Building the Kantorovich potential of five electrons on 13 sites of a simple cubic lattice

A finite lattice model has five electrons, at most one per site. The sites are A (1,0,0), B (2,0,0), C (0,1,0), D (1,1,0), E (2,1,0), F (1,2,0), G (1,0,1), H (0,1,1), J (1,1,1), K (2,1,1), L (1,2,1), M (2,2,1), P (1,3,1). The softened Coulomb pair energy 180/(r + 2) is rounded to w = 60, 53, 48, 45, 42, 40, 36, 35, 34 at squared distances r² = 1, 2, 3, 4, 5, 6, 9, 10, 11. The mean occupations are ρ = A 0.3, B 0.25, C 0.55, D 0.35, E 0.25, F 0.3, G 0.35, H 0.95, J 0.55, K 0.3, L 0.35, M 0.25, P 0.25. A plan is a mixture of configurations (lists of occupied sites) with these means, and V is the least mean repulsion of any plan. No quantum state with these occupations has less.

The pair energies are
   B  C  D  E  F  G  H  J  K  L  M  P
A 60 53 60 53 45 60 48 53 48 42 40 35
B    42 53 60 42 53 40 48 53 40 42 34
C       60 45 53 48 60 53 42 48 40 40
D          60 60 53 53 60 53 53 48 42
E             53 48 42 53 60 48 53 40
F                42 48 53 48 60 53 53
G                   53 60 53 45 42 36
H                      60 45 53 42 42
J                         60 60 53 45
K                            53 60 42
L                               60 60
M                                  53

Given any potential u on the sites, call a configuration's repulsion minus its sum of u its net energy. If c is the lowest of the 1287 net energies, averaging gives V ≥ c + Σ u_i ρ_i. Start from u = 0. The lowest configuration is BCGMP, so V ≥ c = 42 + 53 + 42 + 34 + 48 + 40 + 40 + 42 + 36 + 53 = 430.

If every lowest configuration has at most k electrons in a set S, but ρ(S) > k, raising u on S by δ gains δ(ρ(S) − k), until a fuller configuration ties. Each step scans many sets for an S with a large gain. It lists the configurations that are lowest, then one that ties with them soonest and its present net energy.
1. S = ACDEFGHJL has ρ = 3.95 but gets 2 from BCGMP. CEGHP has 4 there, at 454, so δ = 24/2 = 12. Now u = (12, 0, 12, 12, 12, 12, 12, 12, 12, 0, 12, 0, 0), c = 406, V ≥ 453.4.
2. S = DJKLM has ρ = 1.8 but gets at most 1 from BCGMP, CEGHP. BCGLM has 2 there, at 460 − 12 − 12 − 12 = 424, so δ = 18. Now u = (12, 0, 12, 30, 12, 12, 12, 12, 30, 18, 30, 18, 0), c = 388, V ≥ 467.8.
3. S = ABCDEFGHJ has ρ = 3.85 but gets 3 from BCGLM, BCGMP. CEGJP has 4 there, at 468 − 12 − 12 − 12 − 30 = 402, so δ = 14. Now u = (26, 14, 26, 44, 26, 26, 26, 26, 44, 18, 30, 18, 0), c = 346, V ≥ 479.7.
4. S = CDEFHJKL has ρ = 3.6 but gets at most 3 from BCGLM, BCGMP, CEGJP. ACEJL has 4 there, at 508 − 26 − 26 − 26 − 44 − 30 = 356, so δ = 10. Now u = (26, 14, 36, 54, 36, 36, 26, 36, 54, 28, 40, 18, 0), c = 316, V ≥ 485.7.
5. S = ACDFGHJKM has ρ = 3.9 but gets at most 3 from ACEJL, BCEHL, CDEGL, CEFGL, CEGHL, CEGJL, CEGJP, DEGHL. AEFHJ has 4 there, at 508 − 26 − 36 − 36 − 36 − 54 = 320, so δ = 4. Now u = (30, 14, 40, 58, 36, 40, 30, 40, 58, 32, 40, 22, 0), c = 304, V ≥ 489.3.
6. S = ABCDFGHJKLP has ρ = 4.5 but gets 4 from ACEJL, AEFHJ, CDEGL, CEFGJ, CEFGL, CEGHL, CEGJL, CEGJP, DEGHL, DFGHM. BCDJL has 5 there, at 517 − 14 − 40 − 58 − 58 − 40 = 307, so δ = 3. Now u = (33, 17, 43, 61, 36, 43, 33, 43, 61, 35, 43, 22, 3), c = 292, V ≥ 490.8.
7. S = HJKLM has ρ = 2.4 but gets at most 2 from 17 configurations. ADHKL has 3 there, at 508 − 33 − 61 − 43 − 35 − 43 = 293, so δ = 1. Now u = (33, 17, 43, 61, 36, 43, 33, 44, 62, 36, 44, 23, 3), c = 290, V ≥ 491.2.
8. S = ACDGHJ has ρ = 3.05 but gets at most 3 from 16 configurations. ADHJM has 4 there, at 517 − 33 − 61 − 44 − 62 − 23 = 294, so δ = 4. Now u = (37, 17, 47, 65, 36, 43, 37, 48, 66, 36, 44, 23, 3), c = 278, V ≥ 491.4.
9. S = CKMP has ρ = 1.35 but gets at most 1 from ACEJL, ADHJM, ADHKL, AEFHJ, AFHJK, AFHJM, BCDJL, BCFHJ, BDFHJ, BDHJP, CEGHL, CEGJL, DEGHL, DFGHM. ACFHK has 2 there, at 490 − 37 − 47 − 43 − 48 − 36 = 279, so δ = 1. Now u = (37, 17, 48, 65, 36, 43, 37, 48, 66, 37, 44, 24, 4), c = 277, V ≥ 491.75.

No set is short now, yet the lowest configurations still can't be mixed into ρ. Maximizing over all potentials at once, a linear program, gives u = (33, 13, 45, 61, 30, 40, 38, 50, 67, 37, 46, 24, 5), c = 281 and V ≥ 491.85. Its lowest configurations do yield a plan, which attains that bound:
probability | configuration | repulsion | sum of u
0.25 | CEGHL | 45 + 48 + 60 + 48 + 48 + 42 + 48 + 53 + 45 + 53 = 490 | 209
0.15 | AFHJK | 45 + 48 + 53 + 48 + 48 + 53 + 48 + 60 + 45 + 60 = 508 | 227
0.15 | BDHJP | 53 + 40 + 48 + 34 + 53 + 60 + 42 + 60 + 42 + 45 = 477 | 196
0.1 | AFHJM | 45 + 48 + 53 + 40 + 48 + 53 + 53 + 60 + 42 + 53 = 495 | 214
0.1 | BCHJM | 42 + 40 + 48 + 42 + 60 + 53 + 40 + 60 + 42 + 53 = 480 | 199
0.05 | ACHKL | 53 + 48 + 48 + 42 + 60 + 42 + 48 + 45 + 53 + 53 = 492 | 211
0.05 | CDGJP | 60 + 48 + 53 + 40 + 53 + 60 + 42 + 60 + 36 + 45 = 497 | 216
0.05 | CDHKL | 60 + 60 + 42 + 48 + 53 + 53 + 53 + 45 + 53 + 53 = 520 | 239
0.05 | CDHKP | 60 + 60 + 42 + 40 + 53 + 53 + 42 + 45 + 42 + 42 = 479 | 198
0.05 | DFGHM | 60 + 53 + 53 + 48 + 42 + 48 + 53 + 53 + 42 + 42 = 494 | 213
Hence V = 0.25·490 + 0.15·508 + 0.15·477 + 0.1·495 + 0.1·480 + 0.05·492 + 0.05·497 + 0.05·520 + 0.05·479 + 0.05·494 = 491.85, which is 82.63 below the mean field, Σ_{i<j} w_ij ρ_i ρ_j ≈ 574.48. Relative to that 82.63, the gap was 75% initially, 29% after step 2, 3.1% after step 5, 0.79% after step 7 and 0.12% after step 9.

An error in the potential leaves the bound valid, at this price:
change | a lowest configuration | change in c | change in Σ u_i ρ_i | loss
u_H + 5 | ACHKL | −5 | 4.75 | 0.25
u_H − 5 | CDGJP | 0 | −4.75 | 4.75
u_D + 5 | ADHKL | −5 | 1.75 | 3.25
u_D − 5 | ACHKL | 0 | −1.75 | 1.75
u_A + 5 | ACHKL | −5 | 1.5 | 3.5
u_A − 5 | BCHJM | 0 | −1.5 | 1.5
u_B + 5 | BCHJM | −5 | 1.25 | 3.75
u_B − 5 | ACHKL | 0 | −1.25 | 1.25